Ground-state bootstrap of a loop of three Josephson junctions

Superconducting islands 1 and 2 and the ground, 0, are joined by the junctions 1–0, 1–2 and 2–0 (area 2). A junction of the default area, 1, has capacitance C and Josephson energy 1, in units of e²/2C. A further capacitance 2C joins each of 1–0 and 2–0. H = 4nᵀc⁻¹n + V, where c is the capacitance matrix in units of C, nⱼ = −i ∂/∂φⱼ counts Cooper pairs, with no cut-off, and
  V = −cos φ₁ − 2 cos φ₂ − cos(φ₁ − φ₂).
Bound the ground energy E₀ on both sides.

Bounds, including derived ones, are rounded outwards (lower ones down, upper ones up). Gaps and growth factors come from the printed numbers.

Here c = [4, −1; −1, 5], so the charging energy is (20n₁² + 8n₁n₂ + 16n₂²)/19. The ground state is invariant under (φ₁, φ₂) → (−φ₁, −φ₂). For an angle θ, write i[H, θ] = 2κm with [θ, m] = i, and V′ = i[m, V]. The stationarity of m sin tθ is the recursion 2κt⟨m cos tθ m⟩ = ⟨V′ sin tθ⟩ − ½κt³⟨cos tθ⟩. For instance, at t = 1:
  θ = φ₁: κ = 20/19, m = n₁ + 0.2n₂, V′ = sin φ₁ + 0.4 sin φ₂ + 0.8 sin(φ₁ − φ₂)
    ⟨m cos θ m⟩ = (95 − 100⟨cos φ₁⟩ + 76⟨cos φ₂⟩ − 95⟨cos 2φ₁⟩ − 38⟨cos(φ₁ + φ₂)⟩ + 38⟨cos(φ₁ − φ₂)⟩ − 76⟨cos(2φ₁ − φ₂)⟩)/400
  θ = φ₁ − φ₂: κ = 28/19, m = (4n₁ − 3n₂)/7, V′ = (4 sin φ₁ − 6 sin φ₂ + 7 sin(φ₁ − φ₂))/7
    ⟨m cos θ m⟩ = (133 + 114⟨cos φ₁⟩ + 76⟨cos φ₂⟩ − 196⟨cos(φ₁ − φ₂)⟩ − 76⟨cos(2φ₁ − φ₂)⟩ − 114⟨cos(φ₁ − 2φ₂)⟩ − 133⟨cos(2φ₁ − 2φ₂)⟩)/784
  θ = φ₂: κ = 16/19, m = 0.25n₁ + n₂, V′ = 0.25 sin φ₁ + 2 sin φ₂ − 0.75 sin(φ₁ − φ₂)
    ⟨m cos θ m⟩ = (152 + 57⟨cos φ₁⟩ − 64⟨cos φ₂⟩ − 19⟨cos(φ₁ + φ₂)⟩ + 19⟨cos(φ₁ − φ₂)⟩ − 152⟨cos 2φ₂⟩ − 57⟨cos(φ₁ − 2φ₂)⟩)/256

For a real periodic F, H is the local energy ε = (H exp F)/exp F plus a positive form in the operators ∂ⱼ − ∂ⱼF. Take
  F = 0.5 cos φ₁ + 0.9 cos φ₂ + 0.3 cos(φ₁ − φ₂)
  ∂₁F = −0.5 sin φ₁ − 0.3 sin(φ₁ − φ₂)
  ∂₂F = −0.9 sin φ₂ + 0.3 sin(φ₁ − φ₂)
  ε = (−512 − 612 cos φ₁ − 1300 cos φ₂ + 125 cos 2φ₁ + 90 cos(φ₁ + φ₂) − 620 cos(φ₁ − φ₂) + 324 cos 2φ₂ + 120 cos(2φ₁ − φ₂) + 162 cos(φ₁ − 2φ₂) + 63 cos(2φ₁ − 2φ₂))/950
A sum of squares proves ε ≥ −2.35, so E₀ ≥ −2.35. With more harmonics,
  F = 0.69 cos φ₁ + 1.19 cos φ₂ − 0.04 cos 2φ₁ + 0.33 cos(φ₁ − φ₂) − 0.07 cos 2φ₂ − 0.01 cos(φ₁ − 2φ₂)
  ε = (−89193 − 44238 cos φ₁ − 99028 cos φ₂ + 7805 cos 2φ₁ + 21306 cos(φ₁ + φ₂) − 63556 cos(φ₁ − φ₂) + 34658 cos 2φ₂ − 5520 cos 3φ₁ − 1904 cos(2φ₁ + φ₂) + 20120 cos(2φ₁ − φ₂) − 1980 cos(φ₁ + 2φ₂) + 22094 cos(φ₁ − 2φ₂) − 13328 cos 3φ₂ + 320 cos 4φ₁ − 2112 cos(3φ₁ − φ₂) + 224 cos(2φ₁ + 2φ₂) + 6985 cos(2φ₁ − 2φ₂) − 4438 cos(φ₁ − 3φ₂) + 784 cos 4φ₂ + 48 cos(3φ₁ − 2φ₂) − 660 cos(2φ₁ − 3φ₂) + 196 cos(φ₁ − 4φ₂) + 17 cos(2φ₁ − 4φ₂))/95000
Now ε ≥ −2.23, so E₀ ≥ −2.23.

At level L, an operator O combines products of up to L of V's exponentials, and of up to L − 1 with one nⱼ. Every state has ⟨O†O⟩ ≥ 0, and the ground state is stationary and has ⟨O†[H, O]⟩ ≥ 0 too. The least and greatest ⟨H⟩ that they allow bound E₀, by exactly checked semidefinite duals. The gap is from the lower bound to the best trial energy, relative to the zero-point energy, E₀ − min V ≈ 1.89.

L | operators | lower, from ⟨O†O⟩ alone | lower | upper | gap | seconds
1 | 9 | −2.32 | −2.27 | none | 0.084 | 0.09
2 | 33 | −2.129 | −2.1145 | −1.62 | 0.0018 | 0.5
3 | 75 | −2.1145 | −2.111177 | −2.055 | 2.7×10⁻⁵ | 6
4 | 135 | −2.11188 | −2.11112673 | −2.082 | 4.8×10⁻⁷ | 52

Trial states give E₀ ≤ −2.032 (a product state) and E₀ ≤ −2.11112583 (all |nⱼ| ≤ 15). The bootstrap's upper bound can't pass about −2.1038, the ground energy with n shifted by (0.5, 0.5), whose commutators are the same. With constraints left out at level 2:

restriction | lower | distance from the best trial energy grows by
no exponential multiplies an nⱼ | −2.154 | ×13
⟨O†[H, O]⟩ ≥ 0 only at level 1, stationarity kept | −2.129 | ×5.3
no product of two exponentials | −2.135 | ×7.1
no new operator uses φ₁ | −2.123 | ×3.5
no new operator uses φ₁ − φ₂ | −2.1180 | ×2.0

The constraints bound other means too. The last two columns are uncertified.

mean of | certified at level 2, with ⟨H⟩ ≤ the trial energy | an optimum of ⟨O†O⟩ ≥ 0 at level 1 | product state
cos φ₁ | [0.704, 0.722] | 0.72 | 0.72
cos(φ₁ − φ₂) | [0.661, 0.678] | 0.68 | 0.58
cos φ₂ | [0.7889, 0.7944] | 0.79 | 0.80
n₁² | [0.385, 0.419] | 0.31 | 0.37
n₁n₂ | [−0.153, −0.140] | −0.11 | 0 within 10⁻⁴
n₂² | [0.579, 0.597] | 0.47 | 0.56

O = −sin φ₁ − 0.9 sin φ₂ − 0.2 sin(φ₁ − φ₂) has zero mean, ⟨O[H, O]⟩ ≤ 1.461 and ⟨O²⟩ ≥ 0.834, so E₁ − E₀ ≤ 1.752 (diagonalization gives 1.575). With a flux phase of π/2 on junction 1–2 instead, level 2 and a trial state put E₀ in [−1.7901, −1.7876], higher by at least 0.321. With a flux phase of π on junction 1–2 instead, level 2 and a trial state put E₀ in [−1.2385, −1.2368], higher by at least 0.872. Second-order perturbation theory gives −3.19, which is provably too low. The harmonic approximation min V + ½Σω, with min V ≈ −4 and ω ≈ 1.81, 2.27, gives −1.96, which is provably too high.